Anticommutation bounds for Ising bonds with mixed axes on a polyhedron of 2 triangles, 3 quadrilaterals and 6 pentagons

With Pauli matrices X, Y, Z on 15 sites, H is the sum of
−3XᵢXⱼ on i–j = 1–2, 1–6, 2–4, 3–15, 5–12, 6–11, 7–14, 8–10, 9–13, 10–11, 12–15, 13–14
−ZᵢZⱼ on i–j = 1–14, 2–3, 3–4, 4–5, 5–6, 6–7, 7–8, 8–9, 9–10, 11–12, 12–13, 14–15
Bound its lowest eigenvalue E₀.

Bounds, including those on the stars' eigenvalues, are rounded outwards (lower ones down, upper ones up). Percentages come from the printed bounds.

The 24 terms alone give E₀ ≥ −12×3 − 12×1 = −48. If strings P anticommute in pairs, (Σ cP)² = Σ c². Split H into such groups, and add up their minima:
  −3X₁X₂ − Z₂Z₃ ≥ −√10
  −3X₁X₆ − Z₆Z₇ ≥ −√10
  −3X₂X₄ − Z₄Z₅ ≥ −√10
  −3X₃X₁₅ − Z₃Z₄ ≥ −√10
  −3X₅X₁₂ − Z₁₁Z₁₂ ≥ −√10
  −3X₆X₁₁ − Z₅Z₆ ≥ −√10
  −3X₇X₁₄ − Z₇Z₈ ≥ −√10
  −3X₈X₁₀ − Z₈Z₉ ≥ −√10
  −3X₉X₁₃ − Z₁₂Z₁₃ ≥ −√10
  −3X₁₀X₁₁ − Z₉Z₁₀ ≥ −√10
  −3X₁₂X₁₅ − Z₁₄Z₁₅ ≥ −√10
  −3X₁₃X₁₄ − Z₁Z₁₄ ≥ −√10
So E₀ ≥ −12×√10 ≥ −37.948.

Or split H into stars, each with half of each of one site's bonds. Their lowest eigenvalues are at least −3.042 for {1,2,10,11,13,15}, −1.803 for {3,4,5,7,8,9} and −3.163 for {6,12,14}, so E₀ ≥ −38.559.

From above, take a stabilizer state with X₁X₂ = X₁X₆ = X₂X₄ = X₃X₁₅ = X₅X₁₂ = X₆X₁₁ = X₇X₁₄ = X₈X₁₀ = X₉X₁₃ = X₁₀X₁₁ = X₁₂X₁₅ = X₁₃X₁₄ = +1. The other 12 terms average 0, as each anticommutes with one of these (Z₁Z₁₄ with X₁X₂, Z₂Z₃ with X₁X₂, Z₃Z₄ with X₂X₄, Z₄Z₅ with X₂X₄, Z₅Z₆ with X₁X₆, Z₆Z₇ with X₁X₆, Z₇Z₈ with X₇X₁₄, Z₈Z₉ with X₈X₁₀, …). So E₀ ≤ −12×3 = −36.

A Lanczos vector on 32,768 states certifies E₀ ≤ −36.73233. Relative to that upper bound, the groups are 3.3% off, the stars 5.0% and the stabilizer state 2.0%. A moment bound minimizes ⟨H⟩ requiring only ⟨O†O⟩ ≥ 0, for O in the span of 1 and:
  the 45 single Paulis (48 moments after symmetry): no gain over −48
  the 24 terms, knowing only which anticommute (Lovász): E₀ ≥ −37.948, 3.3% off
  the terms, with their true products (138 moments): E₀ ≥ −37.948, 3.3% off
  + all strings on a site or bond (411 moments, 0.1 s): E₀ ≥ −36.959, 0.62% off
  + products of touching terms (848 moments, 0.3 s): E₀ ≥ −36.7421, 0.027% off
  + products of any two terms (4135 moments, 34 s): E₀ ≥ −36.7327, 0.0010% off

Uncertified means of each type of term:
term | Lovász | last relaxation | a ground state
XX | 0.949 | 0.979 | 0.979
ZZ | 0.316 | 0.124 | 0.124